4-state Potts model on the square-kagome lattice, with J₁, J₂, J₃, J₄ and J₅

The infinite square-kagome lattice has sites (−1,−1), (1,−1), (−1,1), (1,1) of type A and (3,0), (0,3) of type B, repeated with periods (6,0) and (0,6), with metric R² = x² + y². Each site has one of 4 colours s, and H = Σ J δ(sᵢ, sⱼ), counting each pair once, with couplings labelled by symmetry class.

class | R² | example | pairs per site
1 | 4 | (−1,1) to (1,1), A–A | 2/3
2 | 5 | (1,1) to (3,0), A–B | 4/3
3 | 8 | (−1,−1) to (1,1), A–A | 1/3
4 | 16 | (1,1) to (5,1), A–A | 2/3
5 | 17 | (1,1) to (−3,0), A–B | 4/3

Bound the ground-state energy per site, E₀, for (J₁, J₂, J₃, J₄, J₅) = (8, −4, 1, −3, −2), (20, −16, −3, 5, 5), (5, 2, −1, 2, −1) and (10, −2, −1, 2, −2).

With spatial averages P = ⟨δ(sᵢ, sⱼ)⟩, the energy per site is E = (2/3)J₁P₁ + (4/3)J₂P₂ + (1/3)J₃P₃ + (2/3)J₄P₄ + (4/3)J₅P₅. An inequality that holds in every state of a small cluster can be averaged over all the cluster's symmetry images. That makes it a linear constraint on these moments in any configuration, periodic or not. Below, a, b, c, … are the values on a cluster's sites, in order, and brackets give the classes of their pairs. Each step adds a constraint that the last optimum violates, and minimizes E again. The steps were picked from a wider search, with the final certificate known.

For (8, −4, 1, −3, −2), E = (16/3)P₁ − (16/3)P₂ + (1/3)P₃ − 2P₄ − (8/3)P₅. Term by term, E ≥ −10 at the moments (P₁, P₂, P₃, P₄, P₅) = (0, 1, 0, 1, 1).
On the triangle a (1,−1), b (3,0), c (1,1) [ac in class 1; ab, bc in 2], weights 1, −1, 1 give ⟨Σ N²⟩ = 3 + 2P₁ − 4P₂ ≥ 1, or L₁ = 1 + P₁ − 2P₂ ≥ 0. Here N is the total weight of the sites of one colour, and 4 integers with a given sum have the least Σ N² when as equal as possible. It was −1 at the last optimum; now linear programming gives E ≥ −22/3 at (0, 1/2, 0, 1, 1).
On the triangle a (1,−1), b (−3,0), c (1,1) [ac in 1; ab, bc in 5], weights 1, −1, 1 give ⟨Σ N²⟩ = 3 + 2P₁ − 4P₅ ≥ 1, or L₂ = 1 + P₁ − 2P₅ ≥ 0. It was −1; now E ≥ −6 at (0, 1/2, 0, 1, 1/2).
On a (1,−1), b (3,0), c (−1,1), d (1,1) [ad, cd in 1; ab, bd in 2; ac in 3; bc in 5], weights 1, −1, 1, 1 give ⟨Σ N²⟩ = 4 + 4P₁ − 4P₂ + 2P₃ − 2P₅ ≥ 1+1, or L₃ = 1 + 2P₁ − 2P₂ + P₃ − P₅ ≥ 0. It was −1/2; now E ≥ −35/6 at (0, 1/2, 1/2, 1, 1/2).
The certificate is E + 35/6 = (7/3)L₁ + (7/6)L₂ + (1/3)L₃ + (7/6)P₁ + 2(1 − P₄), in which no term is negative. From above, a search of periodic cells suggests colour 1 at (1,1), (5,1), (1,5), (5,5); colour 2 at (−1,−1), (7,−1), (−1,7), (7,7); otherwise colour 3, with periods (12,0), (0,12) (24-site cell). Per cell 0 of 16, 16 of 32, 4 of 8, 16 of 16 and 16 of 32 pairs are alike, which matches the optimum, so E₀ = −35/6.
Relative to the ordering energy (a uniformly random configuration’s energy minus this one’s), −13/12 + 35/6 = 19/4, the gap went 88%, 32%, 3.5%, 0, and dropping one constraint reopens it to 25% (L₁), 25% (L₂) or 3.5% (L₃). For general couplings the multipliers are (−2J₂ − J₃)/3 on L₁, (−J₃ − 4J₅)/6 on L₂, J₃/3 on L₃, (4J₁ + 4J₂ − J₃ + 4J₅)/6 on P₁ and −2J₄/3 on (1 − P₄). Varying J₄ alone, the proof holds for J₄ ≤ 0. Above 0 the structure is beaten by colour 1 where x + y ≡ 2 mod 3; colour 2 for 1; otherwise colour 3 (6-site cell), with moments (0, 1/2, 1/2, 0, 1/2).

For (20, −16, −3, 5, 5), E = (40/3)P₁ − (64/3)P₂ − P₃ + (10/3)P₄ + (20/3)P₅. With L₁ to L₃, E ≥ −35/3 at (0, 1/2, 1, 0, 0).
On (−1,−1), (3,0), (1,1) [bc in 2; ac in 3; ab in 5], weights 1, 1, −1 give ⟨Σ N²⟩ = 3 − 2P₂ − 2P₃ + 2P₅ ≥ 1, or L₄ = 1 − P₂ − P₃ + P₅ ≥ 0. It was −1/2; now E ≥ −67/6 at (0, 1/2, 1/2, 0, 0).
The certificate is E + 67/6 = (61/6)L₁ + L₄ + (19/6)P₁ + (10/3)P₄ + (17/3)P₅. Take colour 1 where x + y ≡ 2, 3, 4 mod 12; colour 2 for 0, 6; otherwise colour 3 (12-site cell). Per cell 0 of 8, 8 of 16, 2 of 4, 0 of 8 and 0 of 16 pairs are alike, which matches the optimum, so E₀ = −67/6.
Relative to the ordering energy, 1/4 + 67/6 = 137/12, the gap went 4.4%, 0, and dropping one constraint reopens it to 31% (L₁) or 4.4% (L₄). For general couplings the multipliers are (J₃ − 4J₂)/6 on L₁, −J₃/3 on L₄, (4J₁ + 4J₂ − J₃)/6 on P₁, 2J₄/3 on P₄ and (J₃ + 4J₅)/3 on P₅. Varying J₃ alone, the proof holds for −20 ≤ J₃ ≤ 0. Below −20 the structure is beaten by colour 1 where 2x + y ≡ 3 mod 6; otherwise colour 2 (6-site cell), with moments (0, 1/2, 1, 0, 1/2). Above 0 it is beaten by colour 1 at (1,−1), (5,1); colour 2 at (−1,1), (0,3), (1,5); colour 3 at (3,0), (1,1), (−1,5); otherwise colour 4, with periods (6,6), (6,−6) (12-site cell), with moments (0, 1/2, 0, 0, 0).

For (5, 2, −1, 2, −1), E = (10/3)P₁ + (8/3)P₂ − (1/3)P₃ + (4/3)P₄ − (4/3)P₅. With L₁ to L₄, E ≥ −1 at (0, 0, 1, 0, 1/2).
On the sites of L₄, weights −1, 1, 1 give ⟨Σ N²⟩ = 3 + 2P₂ − 2P₃ − 2P₅ ≥ 1, or L₅ = 1 + P₂ − P₃ − P₅ ≥ 0. It was −1/2; now E ≥ −5/6 at (0, 0, 1/2, 0, 1/2).
The certificate is E + 5/6 = (1/2)L₂ + (1/3)L₅ + (17/6)P₁ + (7/3)P₂ + (4/3)P₄. Take colour 1 where x + y ≡ 2, 4, 9 mod 12; colour 2 for 3, 8, 10; otherwise colour 3 (12-site cell). Per cell 0 of 8, 0 of 16, 2 of 4, 0 of 8 and 8 of 16 pairs are alike, which matches the optimum, so E₀ = −5/6.
Relative to the ordering energy, 17/12 + 5/6 = 9/4, the gap went 7.4%, 0, and dropping one constraint reopens it to 22% (L₂) or 7.4% (L₅). The simpler choice of colour 1 at (0,3); colour 2 at (3,0); colour 3 at (1,−1), (−1,1); otherwise colour 4, with periods (6,0), (0,6) (6-site cell) has moments (0, 0, 1, 0, 0), so the certificate's nonzero term is L₂ = 1, and it lies (1/2)·1 = 1/2 above the lower bound.

For (10, −2, −1, 2, −2), E = (20/3)P₁ − (8/3)P₂ − (1/3)P₃ + (4/3)P₄ − (8/3)P₅. With L₁ to L₅, E ≥ −3 at (0, 1/2, 1, 0, 1/2).
The certificate is E + 3 = (4/3)L₁ + (4/3)L₂ + 4P₁ + (1/3)(1 − P₃) + (4/3)P₄. Take colour 1 where 2x + y ≡ 3 mod 6; otherwise colour 2 (6-site cell). Per cell 0 of 4, 4 of 8, 2 of 2, 0 of 4 and 4 of 8 pairs are alike, which matches the optimum, so E₀ = −3.
Relative to the ordering energy, 7/12 + 3 = 43/12, dropping one constraint reopens the gap to 11% (L₁) or 16% (L₂). In this structure (0,3) and (3,0) and their periodic copies can each change at no cost, and no two share a term, so the residual entropy is at least (1/3) ln 2 per site.

The searches whose results were kept took under 0.01 s, with candidate clusters and inequalities already listed.